Bazley's bounds for two particles in a two-dimensional trap, with Rydberg-dressed repulsion

Two particles in ℝ² have H = ½(p₁² + p₂² + r₁² + r₂²) + V in oscillator units, with V = 20/(1 + r⁶) at distance r. E is the lowest level with relative angular momentum 0 (as for bosons) and an unexcited centre of mass.

Bounds are rounded outwards (lower ones down, upper ones up). Gaps come from the printed numbers.

Write the state as f(r) times the free exp(−r²/4). On f, H = 2 + K + V, and means ⟨…⟩ have the weight r exp(−r²/2). Here Krᵏ = k rᵏ − k² rᵏ⁻², so Kr² = −4 + 2r². ⟨Krᵏ⟩ = 0 gives ⟨r²⟩ = 2, ⟨r⁴⟩ = 8, ⟨r⁶⟩ = 48, ⟨r⁸⟩ = 384 and ⟨r¹⁰⟩ = 3840.

K has eigenfunctions f₀ = 1 and f₁ = 1 − (1/2)r², at 0 and 2, and ⟨f₁²⟩ = ⟨1 − r² + (1/4)r⁴⟩ = 1 − 2 + 2 = 1. If P projects on the first n, Schwarz's inequality gives Bazley's V ≥ P(PV⁻¹P)⁻¹P. K plus this smaller operator is an n × n matrix with all other levels untouched, so its levels are lower bounds. V⁻¹ = (1 + r⁶)/20 needs
⟨f₀|1 + r⁶|f₀⟩ = ⟨1 + r⁶⟩ = 1 + 48 = 49
⟨f₀|1 + r⁶|f₁⟩ = ⟨1 − (1/2)r² + r⁶ − (1/2)r⁸⟩ = 1 − 1 + 48 − 192 = −144
⟨f₁|1 + r⁶|f₁⟩ = ⟨1 − r² + (1/4)r⁴ + r⁶ − r⁸ + (1/4)r¹⁰⟩ = 625.
Normalized, V⁻¹ ≈ [[2.450, −7.200], [−7.200, 31.25]], which is inverted before rounding.
n = 1 gives the level 20/49 ≈ 0.408 < 2, so E − 2 ≥ 0.408.
For n = 2, inverting and adding K gives [[1.2640, 0.2912], [0.2912, 2.0991]], with lowest eigenvalue 1.68155 − √(0.41755² + 0.2912²) ≈ 1.172 < 4, so E − 2 ≥ 1.172.

Rayleigh–Ritz in the same functions gives upper bounds. Here are the bounds on E − 2, with gaps relative to V's shift of this level, about 1.64.
n | lower | upper | gap
1 | 0.408 | 8.293 | 481%
2 | 1.172 | 1.706 | 33%
4 | 1.563 | 1.674 | 6.8%
8 | 1.580 | 1.642 | 3.8%
16 | 1.6342 | 1.6393 | 0.31%
32 | 1.63818 | 1.63901 | 0.051%
Inner projections and Rayleigh–Ritz on 24 powers of r, odd ones included (0.28 s), give 1.638959 ≤ E − 2 ≤ 1.638995. Altogether 3.638959 ≤ E ≤ 3.638995.